Weighted clusters for the spin-1/2 XXZ model in a field on the kagome lattice, Δ = 0.5, h = 1.2

Spins 1/2 sit on the infinite kagome lattice (3.6.3.6). Its 2D cell has three sites (A1 to A3), and A2(0,1) is A2 shifted by (0,1) cells. Each cell's six bonds are equivalent, with J = 1: A1–A2, A1–A2(0,1), A1–A3, A1–A3(−1,1), A2–A3, A2–A3(−1,0).
H = Σ J (SˣᵢSˣⱼ + SʸᵢSʸⱼ + Δ SᶻᵢSᶻⱼ) − h Σ Sᶻᵢ counts each bond once, with Δ = 0.5, h = 1.2 and ħ = 1. Bound the ground-state energy per site, e.

Bounds are rounded outwards (lower ones down, upper ones up), and a tiny safety margin can shift even round values. Gaps and percentages come from the printed numbers.

Let t be the mean of ⟨SˣSˣ + SʸSʸ⟩ over the bonds, z that of ⟨SᶻSᶻ⟩ over the bonds and m that of ⟨Sᶻ⟩ over the sites. Then e = 2t + z − 1.2 m. Let each bond take the field 0.3 |J| from each end. One bond splits by its total Sᶻ, with levels −0.625, 0.375, −0.175, 0.425. Term by term, e ≥ −2 × 0.625 = −1.2500.

Any state bounds e from above. These repeat a unit along the given cell vectors, perhaps with commuting or disjoint gates on top, so that interval arithmetic can evaluate them on the infinite lattice.
optimized unit | repeated by | e ≤
three unentangled spins | (1,0) (0,1) | −0.43 + 10⁻⁶
three spins with 6 commuting gates exp(−iθSᶻSᶻ), one a bond, in local axes | (1,0) (0,1) | −0.4733
two 12-site clusters | (2,−2) (1,3) | −0.4848
one 15-site cluster joined by three 3-site gates | (2,−3) (1,1) | −0.5026

For Anderson's cluster bound, spread one cell's total couplings, 6 for t, 3 for z and −3.6 for m, over the matching terms in a cluster, to make an operator W. Averaged over its symmetry copies, ⟨W⟩ = 3e in the ground state, so e ≥ λ/3 for its lowest eigenvalue λ. The weights can be tuned, and other terms added with weights that cancel over equivalent places, since neither changes that average. These are six of 45 clusters tried with tuned weights, each the best trade-off of bound and simplicity in its size range, except V, picked as a weaker contrast:
I, A1 with its four neighbours: A1, A2, A3, A2(0,1), A3(−1,1)
II, a triangle with four of its six neighbours: A1, A2, A3, A1(1,−1), A3(−1,1), A2(1,0), A2(0,1)
III, a triangle with its six neighbours: A1, A2, A3, A1(0,−1), A2(1,0), A2(0,1), A3(−1,0), A1(1,−1), A3(−1,1)
IV, a bond with its five neighbours and four further sites: A1, A2, A3, A3(−1,0), A3(−1,1), A1(0,−1), A2(0,1), A2(1,0), A1(1,−1), A2(−1,0), A1(−1,1)
V, a hexagon with its six neighbours: A1, A3, A2(1,0), A1(1,0), A3(0,1), A2(0,1), A2, A1(0,1), A3(1,0), A1(1,−1), A2(1,1), A3(−1,1)
VI, A1 with its four neighbours and eight further sites: A1, A2, A3, A2(0,1), A3(−1,1), A2(1,0), A3(−1,0), A3(0,1), A2(−1,1), A1(0,1), A1(0,−1), A1(1,−1), A1(−1,1)

The table has certified lower bounds on e, with the number of free weights in brackets. The gap is from a row's best bound to the best trial state's energy, relative to that energy's magnitude, 0.5026.
cluster | sites | bonds | equal weights | tuned weights | added pair terms | added three-site terms | gap | seconds
I | 5 | 6 | −0.6494 | −0.5786 (3) | none free | −0.5786 (4) | 15% | 0.2
II | 7 | 9 | −0.6097 | −0.5496 (11) | −0.5467 (15) | −0.5430 (42) | 8.0% | 0.8
III | 9 | 12 | −0.5686 | −0.5324 (5) | none free | −0.5314 (14) | 5.7% | 1
IV | 11 | 14 | −0.6441 | −0.5324 (19) | −0.5321 (47) | not run | 5.9% | 5
V | 12 | 18 | −0.5994 | −0.5398 (3) | −0.5365 (5) | −0.5336 (14) | 6.2% | 5
VI | 13 | 18 | −0.5767 | −0.5300 (11) | −0.5295 (31) | not run | 5.4% | 7
On VI, tuned weights close 63% of the gap from −0.5767 and added pair terms 0.67%. The 9 sites of III beat the 12 of V by 0.0022.

Number the sites of III from 1 to 9. Each row's terms share its weight evenly.
for | terms | equal weight | mean in a ground state of that W | tuned weight
t | 1–2, 1–3, 2–3 | 1.5 | −0.130 | 1
t | 1–6, 1–9, 2–4, 2–7, 3–5, 3–8 | 3 | −0.196 | 3.9
t | 4–7, 5–8, 6–9 | 1.5 | −0.079 | 1.1
z | 1–2, 1–3, 2–3 | 0.75 | −0.066 | 3.62
z | 1–6, 1–9, 2–4, 2–7, 3–5, 3–8 | 1.5 | −0.101 | −0.39
z | 4–7, 5–8, 6–9 | 0.75 | −0.004 | −0.23
m | 1, 2, 3 | −1.2 | 0.010 | −3.16
m | 4, 5, 6, 7, 8, 9 | −2.4 | 0.245 | −0.44
Equal weights let m be 0.010 on site 1 but 0.245 on the equivalent site 4. Tuning gives these two terms the weights −1.1 and −0.073, and both means become 0.231 in a mixture of the tuned W's lowest states. For total Sᶻ = −1/2, 1/2, 3/2, 5/2, 7/2, W's lowest levels are −1.5550, −1.5905, −1.5974, −1.5970, −1.5579, and no other sector goes below the least of them. With these rounded weights, interval Cholesky factorization proves W ≥ −1.5975, so e ≥ −0.5325. The table's −0.5324 comes from a separate certificate, with the weights tuned to seven decimals.

The best lower bound is the table's entry for VI with added pair terms, whose certificate isn't printed. So −0.5295 ≤ e ≤ −0.5026, which is 0.0726 to 0.0995 below the unentangled state's −0.43. Diagonalizing 12 sites with periods (2,−2) (1,1) gives an uncertified −0.5256.
uncertified mean | optimum of cluster VI | best trial state | difference × coefficient in e
t | −0.1271 | −0.1123 | 0.0296
z | −0.0232 | 0.0000 | 0.0232
m | 0.2101 | 0.2317 | −0.0259
The last column adds up to 0.0269, which is cluster VI's gap.

Retuning cluster IV, without added terms, at other values of h gives these bounds, beside its uncertified means:
h | e ≥ | t | z | m
0.45 | −0.4154 | −0.15 | −0.07 | 0.09
0.7 | −0.4436 | −0.15 | −0.06 | 0.12
0.95 | −0.4820 | −0.14 | −0.04 | 0.18
1.45 | −0.5947 | −0.11 | 0.02 | 0.27
1.7 | −0.6640 | −0.11 | 0.03 | 0.28
2.2 | −0.8501 | 0.00 | 0.25 | 0.50
Used as a trial state at another h, the original ground state has energy e + (−m)(h − 1.2), which can't be below that row's bound. Since e ≤ −0.5026, h = 1.7 gives m ≤ (−0.6640 + 0.5026)/(−0.5) ≤ 0.323 and h = 0.7 gives m ≥ (−0.4436 + 0.5026)/0.5 ≥ 0.118.